Frustrating spins 1/2 on a 10-site fragment of the triangular lattice

All 10 sites have spin s = 1/2. H = Σ J Sᵢ·Sⱼ over 15 bonds:
J = 1 on 1–2, 1–3, 2–6, 3–6, 4–5, 5–6, 5–9, 6–7, 7–8, 7–10
J = x on 2–3, 2–5, 3–7, 4–9, 8–10
As x rises from 0, bound the first point x* at which the ground state's total spin changes.

Bounds are rounded outwards (lower ones down, upper ones up), and the intercepts and slopes of the states' lines are rounded up. Percentages come from the printed bounds.

Write H = A + xB. For x ≤ 0, Lieb–Mattis applies to the sublattices {1,4,6,8,9,10} and {2,3,5,7}, of spins 6×1/2 = 3 and 4×1/2 = 2, so S = 1. Let E be the lowest energy with S = 1, and F that of the other 5 sectors. Certified diagonalization (<0.1 s) gives, at x = 0:
S | multiplets | energy ≥ | slope ⟨B⟩ ≤
0 | 42 | −4.142 | 0.932
1 | 90 | −4.192 | 0.991
2 | 75 | −3.437 | 0.891
3 | 35 | −1.932 | 1.164
4 | 9 | −0.295 | 1.240
The one sector left out has energy ≥ 2.499.

Split B into solvable pieces, with S(…) summing spins:
  0.5 S₂·S(3,5) ≥ −0.5×(1/2)×(1 + 1) = −0.5; likewise S₃·S(2,7)
  0.5 S₂·S₅ ≥ −0.5×(1/2)×(1/2 + 1) = −0.375; likewise S₃·S₇
  S₄·S₉ ≥ −(1/2)×(1/2 + 1) = −0.75; likewise S₈·S₁₀
Pairs in several pieces get their full J: 2×0.5 = 1 on 2–3, 2–5 (and pairs equivalent by symmetry). So B ≥ −2×0.5 − 2×0.375 − 2×0.75 = −3.25. By Weyl, F ≥ −4.142 − 3.25x while E's state at x = 0 gives E ≤ −4.191 + 0.991x, so x* ≥ 0.049/4.241 ≥ 0.0115.

E and F are concave, so they lie above their chords and below their states' lines ⟨A⟩ + x⟨B⟩. The spin holds while one of E's lines is under F's chords, and has changed once one of F's lines is under E's chords. A coarse scan first finds the spin changed at x = 1, so start there.
x = 1: E ≥ −3.518 with line −2.454 − 1.062x, and F ≥ −3.751 (S = 0) with line −1.499 − 2.25x.
  −4.191 + 0.991x minus F's chord is −0.049 at 0 and 0.551 at 1, so x* ≥ 1×0.049/0.6 ≥ 0.081.
  −1.499 − 2.25x minus E's chord is 2.693 at 0 and −0.231 at 1, so x* ≤ 1×2.693/2.924 ≤ 0.93.
x = 0.5: E ≥ −3.728 with line −4.153 + 0.852x, and F ≥ −3.707 (S = 0) with line −4.102 + 0.792x.
  [0, 0.5] is safe: at worst, where two of E's lines meet at 0.038/0.139, −3.920 < −3.905.
  −4.153 + 0.852x minus F's chord is −0.02 at 0.5 and 0.45 at 1, so x* ≥ 0.5 + 0.5×0.02/0.47 ≥ 0.52.
  −1.499 − 2.25x minus E's chord is 1.104 at 0.5 and −0.231 at 1, so x* ≤ 0.5 + 0.5×1.104/1.335 ≤ 0.92.
x = 0.7: E ≥ −3.566 with line −4.098 + 0.761x, and F ≥ −3.558 (S = 0) with line −4.046 + 0.7x.
  [0.5, 0.7] is safe: at worst, at 0.7, −3.565 < −3.558.
  −4.098 + 0.761x minus F's chord is −0.0073 at 0.7 and 0.414 at 1, so x* ≥ 0.7 + 0.3×0.0073/0.4213 ≥ 0.70.
  −1.499 − 2.25x minus E's chord is 0.492 at 0.7 and −0.231 at 1, so x* ≤ 0.7 + 0.3×0.492/0.723 ≤ 0.91.
x = 0.8: E ≥ −3.493 with line −4.054 + 0.702x, and F ≥ −3.491 (S = 0) with line −4.002 + 0.641x.
  [0.7, 0.8] is safe: at worst, at 0.8, −3.492 < −3.491.
  −4.054 + 0.702x minus F's chord is −0.0014 at 0.8 and 0.399 at 1, so x* ≥ 0.8 + 0.2×0.0014/0.4004 ≥ 0.800.
  −1.499 − 2.25x minus E's chord is 0.194 at 0.8 and −0.231 at 1, so x* ≤ 0.8 + 0.2×0.194/0.425 ≤ 0.892.
x = 0.85: E ≥ −3.4586 with line −4.0267 + 0.6685x, and F ≥ −3.4588 (S = 0) with line −3.9752 + 0.6076x.
  −4.0267 + 0.6685x minus F's chord is −0.0009 at 0.8 and 0.000325 at 0.85, so x* ≥ 0.8 + 0.05×0.0009/0.001225 ≥ 0.836.
  −3.9752 + 0.6076x minus E's chord is 0.00388 at 0.8 and −0.00014 at 0.85, so x* ≤ 0.8 + 0.05×0.00388/0.00402 ≤ 0.849.
x = 0.84: E ≥ −3.4653 with line −4.0325 + 0.6754x, and F ≥ −3.4649 (S = 0) with line −3.981 + 0.6145x.
  [0.8, 0.84] is safe: at worst, at 0.84, −3.4651 < −3.4649.
  −4.0267 + 0.6685x minus F's chord is −0.00026 at 0.84 and 0.000325 at 0.85, so x* ≥ 0.84 + 0.01×0.00026/0.000585 ≥ 0.8444.
  −3.9752 + 0.6076x minus E's chord is 0.000484 at 0.84 and −0.00014 at 0.85, so x* ≤ 0.84 + 0.01×0.000484/0.000624 ≤ 0.8478.

So 0.8444 ≤ x* ≤ 0.8478. The width is 0.40% of the lower end, and Weyl's bound reached 1.4% of that end. To first order in x, S = 0 would cross at (−4.142 + 4.192)/(0.991 − 0.932) ≈ 0.847. Classical spins start to cant near 0.500. Further diagonalization finds a ground state with S = 0 at x = 0.85, 1, 1.5, 2, 3, 5 and 10.